Ground-state phase diagram of the lattice gas on the fcc lattice

The infinite fcc lattice consists of the integer points (x, y, z) with x + y + z even, with metric R² = x² + y² + z². Each site has an occupation n = 0 or 1, and H = Σ V nᵢnⱼ + Σ Y nᵢnⱼnₖnₗ − Σ μ nᵢ, counting each pair once, with couplings labelled by symmetry class. Y acts on every image of the regular tetrahedron (0,0,0), (1,1,0), (1,0,1), (0,1,1) (2 per site).

class | R² | example | pairs per site
1 | 2 | (0,0,0) to (1,1,0) | 6

Bound the ground-state energy per site, E₀, for all real V₁, Y and μ.

With spatial averages θ = ⟨n⟩, P = ⟨nᵢnⱼ⟩ and U = ⟨nᵢnⱼnₖnₗ⟩, the energy per site is E = −μθ + 6V₁P₁ + 2YU. An inequality that holds in every state of a small cluster can be averaged over all the cluster's symmetry images. That makes it a linear constraint on these moments in any configuration, periodic or not. Below, a, b, c, … are the values on a cluster's sites, in order, and brackets give the classes of their pairs.

On the regular tetrahedron a (0,0,0), b (1,1,0), c (1,0,1), d (0,1,1), add these lines, whose means follow the arrows:
  ab + ac + ad + bc + bd + cd → 6P₁
  −6abcd → −6U
Over 2⁴ states the least sum is 0, so L₁ = P₁ − U ≥ 0.
On the sites of L₁, add:
  a + b + c + d → 4θ
  −(ab + ac + ad + bc + bd + cd) → −6P₁
  2abcd → 2U
Over 2⁴ states the least sum is 0, so L₂ = 2θ − 3P₁ + U ≥ 0.
On the sites of L₁, add:
  −(a + b + c + d) → −4θ
  ab + ac + ad + bc + bd + cd → 6P₁
  −3abcd → −3U
Over 2⁴ states the least sum is −1, so L₃ = 1 − 4θ + 6P₁ − 3U ≥ 0.
On the regular tetrahedron a (0,0,0), b (1,1,0), c (1,0,1), d (0,1,1) [all pairs in class 1; abcd in U], L₄ = ⟨a(1−b)(1−c)(1−d) + (1−a)(1−c)(1−d) + (1−a)(1−b)(1−d) + (1−a)(1−b)(1−c)⟩ = 3 − 8θ + 6P₁ − U ≥ 0.

These, with the obvious U ≥ 0, enclose a polytope with 5 vertices. As E is linear, its least value at a vertex bounds E₀ from below.

vertex | k with Lₖ = 0 | θ | P₁ | U | E
I | 1, 2, 3, 4 | 1 | 1 | 1 | 6V₁ + 2Y − μ
II | 1, 2 | 0 | 0 | 0 | 0
III | 3, 4 | 1/2 | 1/6 | 0 | (2V₁ − μ)/2
IV | 2, 4 | 3/4 | 1/2 | 0 | (12V₁ − 3μ)/4
V | 1, 3 | 1/4 | 0 | 0 | −μ/4

Periodic structures realize these:
I: the full lattice.
II: the empty lattice.
III: particles only where y ≡ 0 mod 2 (2-site cell, L1₀ order).
IV: vacancies only at (0,0,0), with periods (2,0,0), (0,2,0), (0,0,2) (4-site cell, L1₂ order).
V: particles only at (0,0,0), with periods (2,0,0), (0,2,0), (0,0,2) (4-site cell, L1₂ order).

As all 5 are realized, the bound is always exact. A realized vertex is a ground state wherever no adjacent vertex (in brackets) is lower:
I: μ ≥ 6V₁ + 2Y (II), μ ≥ 10V₁ + 4Y (III), μ ≥ 12V₁ + 8Y (IV), 3μ ≥ 24V₁ + 8Y (V).
II: 6V₁ + 2Y ≥ μ (I), 4V₁ ≥ μ (IV), μ ≤ 0 (V).
III: 10V₁ + 4Y ≥ μ (I), 8V₁ ≥ μ (IV), μ ≥ 4V₁ (V).
IV: 12V₁ + 8Y ≥ μ (I), μ ≥ 4V₁ (II), μ ≥ 8V₁ (III).
V: 24V₁ + 8Y ≥ 3μ (I), μ ≥ 0 (II), 4V₁ ≥ μ (III).

The last table starts from the box in which each moment has its own range, and admits the Lₖ by cluster size. It counts the region's vertices and those that a structure realizes. The searches whose results were kept took 0.04 s, with candidate clusters and inequalities already listed.

inequalities | vertices | realized | relative volume
none | 8 | 2 | 36.0
up to 4 sites | 5 | 5 | 1.00